The mixture A₆B₂ in a one-dimensional trap, with contact forces

Six bosons A of mass 2 and two bosons B of mass 1 move in ℝ, each with p²/2m + ½mx² (ħ = ω = 1). A pair at distance r has V = 0.25δ(r) for AA, V = −0.5δ(r) for AB and V = 0.25δ(r) for BB. E is the ground-state energy.

Bounds, including those on the pairs' levels, are rounded outwards (lower ones down, upper ones up). The gap and percentages come from the printed numbers.

The total mass is 12 + 2 = 14. Post's identity makes H − 1/2 a sum of pair terms ½wp² + ½kr² + V, with k = mm′/14 and w = (m + m′)²/(14mm′). For gδ(r) the lowest level is η√(wk), where 2Γ(¾ − η/2)/Γ(¼ − η/2) = −γ and γ = g/(w³k)^¼.
pair | number | k | w | √(wk) | γ | η | level ≥
AA | 15 | 2/7 | 2/7 | 0.2857 | 0.8750 | 0.8583 | 0.2452
AB | 12 | 1/7 | 9/28 | 0.2143 | −1.90516 | −1.7521 | −0.3755
BB | 1 | 1/14 | 2/7 | 0.1429 | 1.2374 | 0.9503 | 0.1357
So E ≥ 0.5 + 15 × 0.2452 − 12 × 0.3755 + 0.1357 = −0.1923.

The internal kinetic energy of A₆ and B₂ can be reshared, since any normalized mix of pᵢ − P/N, pⱼ − P′/N′ and two species' relative momentum is conjugate to r, with P and P′ their total momenta. A share s from N bosons of total mass M gives like pairs w = 4s/M, and n unlike pairs √w = Σ√(s(N − 1)²/Mn) + √((M + M′)²/14MM′n). A gives 0.374 (was 6/7) to AA and 0.626 (was 1/7) to AB; B gives 0.965 (was 6/7) to AB and 0.035 (was 1/7) to BB (20 ms to optimize).
pair | w, rounded down | √(wk) | γ | η | level ≥
AA | 0.374 × 1/3 ≥ 0.12466 | 0.1887 | 1.6299 | 1.0271 | 0.1938
AB | [√(0.626 × 25/144) + √(0.965 × 1/24) + √(7/144)]² ≥ 0.56350 | 0.2837 | −1.2505 | −0.6622 | −0.1879
BB | 0.035 × 2 ≥ 0.070000 | 0.07071 | 3.553 | 1.2279 | 0.0868
Now E ≥ 0.5 + 15 × 0.1938 − 12 × 0.1879 + 0.0868 = 1.2390.

From above take exp(−½Σar²), with a = 0.2 for AA, 0.33 for AB and 0.027 for BB. A pair has ⟨r²⟩ = (1/2)R and ⟨δ⟩ = 1/√(πR), where R is its resistance in a network of conductances a. Modes within A have stiffness 6 × 0.2 + 2 × 0.33 = 1.86 and within B have stiffness 6 × 0.33 + 2 × 0.027 = 2.034. Energies are rounded up.
pair | R | (1/4)a(1/m + 1/m′) | (1/4)kR | ⟨V⟩ | all such pairs
AA | 2/1.86 ≈ 1.0753 | 0.0500 | 0.0769 | 0.1361 | 3.9450
AB | (5/6)/1.86 + (1/2)/2.034 + 1/3.960 ≈ 0.9464 | 0.1238 | 0.0338 | −0.2899 | −1.5876
BB | 2/2.034 ≈ 0.9833 | 0.0135 | 0.0176 | 0.1423 | 0.1734
With the centre of mass, E ≤ 3.0308.

So 1.2390 ≤ E ≤ 3.0308. The gap 1.7918 is 32% of the trial state's Σ|⟨V⟩| = 5.66, and resharing closed 44% of Post's. Gaussians of the unrounded widths overshoot the reshared levels by totals of 0.7227 for AA, 0.9679 for AB and 0.0909 for BB, leaving 0.0103 for the trial state's extra kinetic energy and rounding. Attraction wins, as E is below the free 4.

Changing only AB gives:
V for AB | A's share to AB | Post | reshared | upper
0.5δ(r) | 0.21 | 7.066 | 7.081 | 8.280
−0.25δ(r) | 0.391 | 3.574 | 3.797 | 4.639
−δ(r) | 0.855 | −14.310 | −6.310 | −1.042